Classical spins with Kitaev terms on the square lattice, with J₁, K₂ and J₃

The infinite square lattice consists of the integer points (x, y), with metric R² = x² + y². Each site has a classical unit vector S in three dimensions, and each pair of class 1 has the energy J₁ S·S′, each pair of class 2 has the energy K₂ S_γS′_γ and each pair of class 3 has the energy J₃ S·S′. For the separation (x, y) from S to S′, n is the shortest integer vector along (x, y, 0), and γ is the axis on which n vanishes.

class | R² | example | pairs per site
1 | 1 | (0,0) to (1,0) | 2
2 | 2 | (0,0) to (1,1) | 2
3 | 4 | (0,0) to (2,0) | 2

Bound the ground-state energy per site, E₀, for (J₁, K₂, J₃) = (−2, 1, 1), (−1, 1, −1), (1, 3, −1) and (3, 1, 2).

Decimal bounds are rounded outwards (lower ones down, upper ones up). Gaps come from the printed bounds.

The Luttinger–Tisza method relaxes |S| = 1 on every site to ⟨|S|²⟩ = 1 on average. The energy is then a quadratic form in Fourier modes, so E₀ ≥ min λ(k), where λ is the lowest eigenvalue of Λ = ½ Σ M e^(ik·r), summed over the separations r, with M the matrix of a bond S·MS′. Here k·r = ux + vy. The nonzero upper entries are
Λ(x,x) = Λ(y,y) = J₁(cos u + cos v) + J₃(cos 2u + cos 2v)
Λ(z,z) = J₁(cos u + cos v) + 2K₂ cos u cos v + J₃(cos 2u + cos 2v)

Symmetric points of the zone, with some exact eigenvalues, are:
k₁ = (0°, 0°): 2J₁ + 2J₃ (×2), 2J₁ + 2K₂ + 2J₃
k₂ = (180°, 0°): 2J₃ − 2K₂, 2J₃ (×2)
k₃ = (180°, 180°): 2J₃ − 2J₁ (×2), 2K₂ + 2J₃ − 2J₁

For (−2, 1, 1), the largest singular value of M is 2 in class 1, 1 in class 2 and 1 in class 3, so term by term E₀ ≥ −2·2 − 2·1 − 2·1 = −8.
In floating point, λ = −2, 0, 6 at the symmetric points. The least found is −3, at k = (60°, 60°). A grid of N steps along each reciprocal period misses at most B(2π/N)²/8, where B sums bounds on Λ's second derivatives in those phases. With B = 16, the grids N = 8, 64, 8192 (refined only where needed, in interval arithmetic) have the least λ = −2.8284, −2.99673, −3.0000, and so prove E₀ ≥ −4.1, −3.017, −3.0001.
Coplanar spins at azimuth k·r on the site at r, with k = (60°, 60°), all at polar angle 90° (as whenever none is given), turning right-handedly about (0,0,1) and averaged over a common phase, have energies per site, coupling by coupling, of (−2, 0, −1) and E = −3. So −3.0001 ≤ E₀ ≤ −3. Relative to the size of the upper bound, the gaps were 167% (terms) and 0.0033% (Luttinger–Tisza, all from the grid and rounding).

For (−1, 1, −1), the largest singular value of M is 1 in class 1, 1 in class 2 and 1 in class 3, so term by term E₀ ≥ −2·1 − 2·1 − 2·1 = −6.
Here λ = −4, −4, 0 at the symmetric points. The least found is −4, at k₁ and k₂. With B = 14, the grids N = 8, 64, 8192 each have the least λ = −4, and so prove E₀ ≥ −5.1, −4.017, −4.0001.
Parallel spins along (0,1,0) have energies (−2, 0, −2) and E = −4. So −4.0001 ≤ E₀ ≤ −4. The gaps were 50% (terms) and 0.0025% (Luttinger–Tisza, all from the grid and rounding).

For (1, 3, −1), the largest singular value of M is 1 in class 1, 3 in class 2 and 1 in class 3, so term by term E₀ ≥ −2·1 − 2·3 − 2·1 = −10.
Here λ = 0, −8, −4 at the symmetric points. The least found is −8, at k₂. With B = 22, the grids N = 8, 64, 8192 each have the least λ = −8, and so prove E₀ ≥ −9.7, −8.027, −8.0001.
Collinear spins with periods (1,0), (0,2), pointing along [0,0,1] at (0,0); [0,0,−1] at (0,1), have energies (0, −6, −2) and E = −8. So −8.0001 ≤ E₀ ≤ −8. The gaps were 25% (terms) and 0.0013% (Luttinger–Tisza, all from the grid and rounding).

For (3, 1, 2), the largest singular value of M is 3 in class 1, 1 in class 2 and 2 in class 3, so term by term E₀ ≥ −2·3 − 2·1 − 2·2 = −12.
Here λ = 10, 2, −2 at the symmetric points. The least found is −41/8, at k = (112°, 112°). With B = 26, the grids N = 8, 64, 8192 have the least λ = −4.2426, −5.1245, −5.1250, and so prove E₀ ≥ −6.3, −5.156, −5.1251.
Coplanar spins with k = (112°, 112°), turning right-handedly about (0,0,1) and averaged over a common phase, have energies (−2.247640, 0, −2.877359) and E ≤ −5.1249. So −5.1251 ≤ E₀ ≤ −5.1249. The gaps were 134% (terms) and 0.0039% (Luttinger–Tisza, all from the grid and rounding).